Anisotropic Rabi model with a Stark term: which of two sectors lies lower

A doublet (σz = ±1, σ₊ = σ₋† = |↑⟩⟨↓|) couples to an untruncated oscillator a. In units of a's quantum,
H = a†a + σz + 0.5σz a†a + 1.5(aσ₊ + a†σ₋) + (a†σ₊ + aσ₋).
E₁ is the lowest energy among the states that H connects to |0,↓⟩ (no quanta), and E₂ the same for |0,↑⟩. Enclose E₂ − E₁.

Bounds are rounded outwards (lower ones down, upper ones up), and pivots are rounded down. Gaps come from the printed numbers.

First sector. aσ₊ annihilates |0,↓⟩, and a†σ₊ and a†σ₋ alternately generate |0,↓⟩, |1,↑⟩, |2,↓⟩, |3,↑⟩, |4,↓⟩, …. In this chain d(n) = ⟨n|H|n⟩ and β(n) = ⟨n−1|H|n⟩², counting sites from 0.
|2j,↓⟩: d(2j) = 2j − 1 − 0.5(2j) = j − 1, β(2j) = 2.25(2j).
|2j+1,↑⟩: d(2j+1) = (2j+1) + 1 + 0.5(2j+1) = 3j + 2.5, β(2j+1) = 2j+1.
Thus d = −1, 2.5, 0, 5.5, 1, 8.5, 2, 11.5, … and β = 0, 1, 4.5, 3, 9, 5, 13.5, 7, ….

Second sector. aσ₋ annihilates |0,↑⟩, and a†σ₋ and a†σ₊ alternately generate |0,↑⟩, |1,↓⟩, |2,↑⟩, |3,↓⟩, |4,↑⟩, ….
|2j,↑⟩: d(2j) = 2j + 1 + 0.5(2j) = 3j + 1, β(2j) = 2j.
|2j+1,↓⟩: d(2j+1) = (2j+1) − 1 − 0.5(2j+1) = j − 0.5, β(2j+1) = 2.25(2j+1).
Thus d = 1, −0.5, 4, 0.5, 7, 1.5, 10, 2.5, … and β = 0, 2.25, 2, 6.75, 4, 11.25, 6, 15.75, ….

In the second sector, ψ = (24, −50, 30, −44, 17, −20, 6, −6, 2, −1) has Σψ² = 6678 and Σdψ² = 576 − 1250 + 3600 + 968 + 2023 + 600 + 360 + 90 + 52 + 3.5 = 7022.5, and the links subtract 2(1200√2.25 + 1500√2 + 1320√6.75 + 748√4 + 340√11.25 + 120√6 + 36√15.75 + 12√8 + 2√20.25) ≥ 20933.8, so ⟨H⟩ ≤ (7022.5 − 20933.8)/6678 ≤ −2.083. For any weight q > 0, a link can lower the energy by at most qψ(n)² + (β/q)ψ(n−1)², by a completed square. So H ≥ diag R, with R(n) = d(n) − q(n) − β(n+1)/q(n+1) and q(0) = 0. In the first sector, q(2j) = 0.4(2j) and q(2j+1) = 2j+1 give
R(2j) = j − 1 − 0.4(2j) − 1 = 0.2j − 2,
R(2j+1) = 3j + 2.5 − (2j+1) − 5.625 = j − 4.125.
Beyond site 10, R(n) ≥ R(12) = −0.8 ≥ x = −2.066, so there the pivots of H − x, eliminated inwards by p(n) = d(n) − x − β(n+1)/p(n+1), are at least q(n). From q(11) = 11, rounding down:
p(10): 6.066 − 11/11 → 5.066
p(9): 16.566 − 22.5/5.066 → 12.124
p(8): 5.066 − 9/12.124 → 4.323
p(7): 13.566 − 18/4.323 → 9.402
p(6): 4.066 − 7/9.402 → 3.321
p(5): 10.566 − 13.5/3.321 → 6.5
p(4): 3.066 − 5/6.5 → 2.296
p(3): 7.566 − 9/2.296 → 3.646
p(2): 2.066 − 3/3.646 → 1.243
p(1): 4.566 − 4.5/1.243 → 0.945
p(0): 1.066 − 1/0.945 → 0.007
All are positive, so E₁ ≥ −2.066 > −2.083 ≥ E₂.

Conversely, for E₁, ψ = (27, −29, 50, −24, 31, −11, 12, −3, 3, −1, 1) has Σψ² = 5892 and Σdψ² = −729 + 2102.5 + 3168 + 961 + 1028.5 + 288 + 103.5 + 27 + 14.5 + 4 = 6968, and the links subtract 2(783√1 + 1450√4.5 + 1200√3 + 744√9 + 341√5 + 132√13.5 + 36√7 + 9√18 + 3√9 + 1√22.5) ≥ 19128, so ⟨H⟩ ≤ (6968 − 19128)/5892 ≤ −2.063. For E₂, q(2j) = 2j and q(2j+1) = 0.4(2j+1) give
R(2j) = 3j + 1 − 2j − 5.625 = j − 4.625,
R(2j+1) = j − 0.5 − 0.4(2j+1) − 1 = 0.2j − 1.9.
Beyond site 9, R(n) ≥ R(11) = −0.9 ≥ x = −2.086, and from q(10) = 10:
p(9): 5.586 − 10/10 → 4.586
p(8): 15.086 − 20.25/4.586 → 10.67
p(7): 4.586 − 8/10.67 → 3.836
p(6): 12.086 − 15.75/3.836 → 7.98
p(5): 3.586 − 6/7.98 → 2.834
p(4): 9.086 − 11.25/2.834 → 5.116
p(3): 2.586 − 4/5.116 → 1.804
p(2): 6.086 − 6.75/1.804 → 2.344
p(1): 1.586 − 2/2.344 → 0.732
p(0): 3.086 − 2.25/0.732 → 0.012
Hence 0.017 ≤ E₁ − E₂ ≤ −2.063 + 2.086 = 0.023.

With more digits, and the two gaps' sum relative to the splitting of about 0.0198:
last site kept | E₁ | E₂ | both gaps/splitting | decided | time
1 | [−3.53, −1.26] | [−3.63, −1.42] | 226 | no | 5 ms
3 | [−2.40, −1.83] | [−2.63, −1.91] | 65 | no | 5 ms
6 | [−2.072, −2.052] | [−2.097, −2.070] | 2.4 | no | 7 ms
9 | [−2.06480, −2.06431] | [−2.08453, −2.08421] | 0.041 | yes | 7 ms
13 | [−2.06462197, −2.06462147] | [−2.08441664, −2.08441631] | 4.2e-5 | yes | 7 ms
So −0.01979517 ≤ E₂ − E₁ ≤ −0.01979434 from the last row, against 0.5 without the coupling. The last row's upper states have ⟨a†a⟩ ≈ 2.20 and ⟨σz⟩ ≈ −0.477, against ⟨a†a⟩ ≈ 2.06 and ⟨σz⟩ ≈ −0.451 (uncertified).

With the couplings scaled by λ:
λ | E₂ − E₁
0.25 | [0.402, 0.403]
0.5 | [0.172, 0.173]
0.75 | [−0.00995, −0.00994]
1 | [−0.0198, −0.0197]
1.25 | [−0.00457, −0.00456]
1.5 | [−0.000525, −0.000524]
2 | [−0.00000140, −0.00000139]
Both levels are continuous in λ, so they cross between λ = 0.5 and 0.75.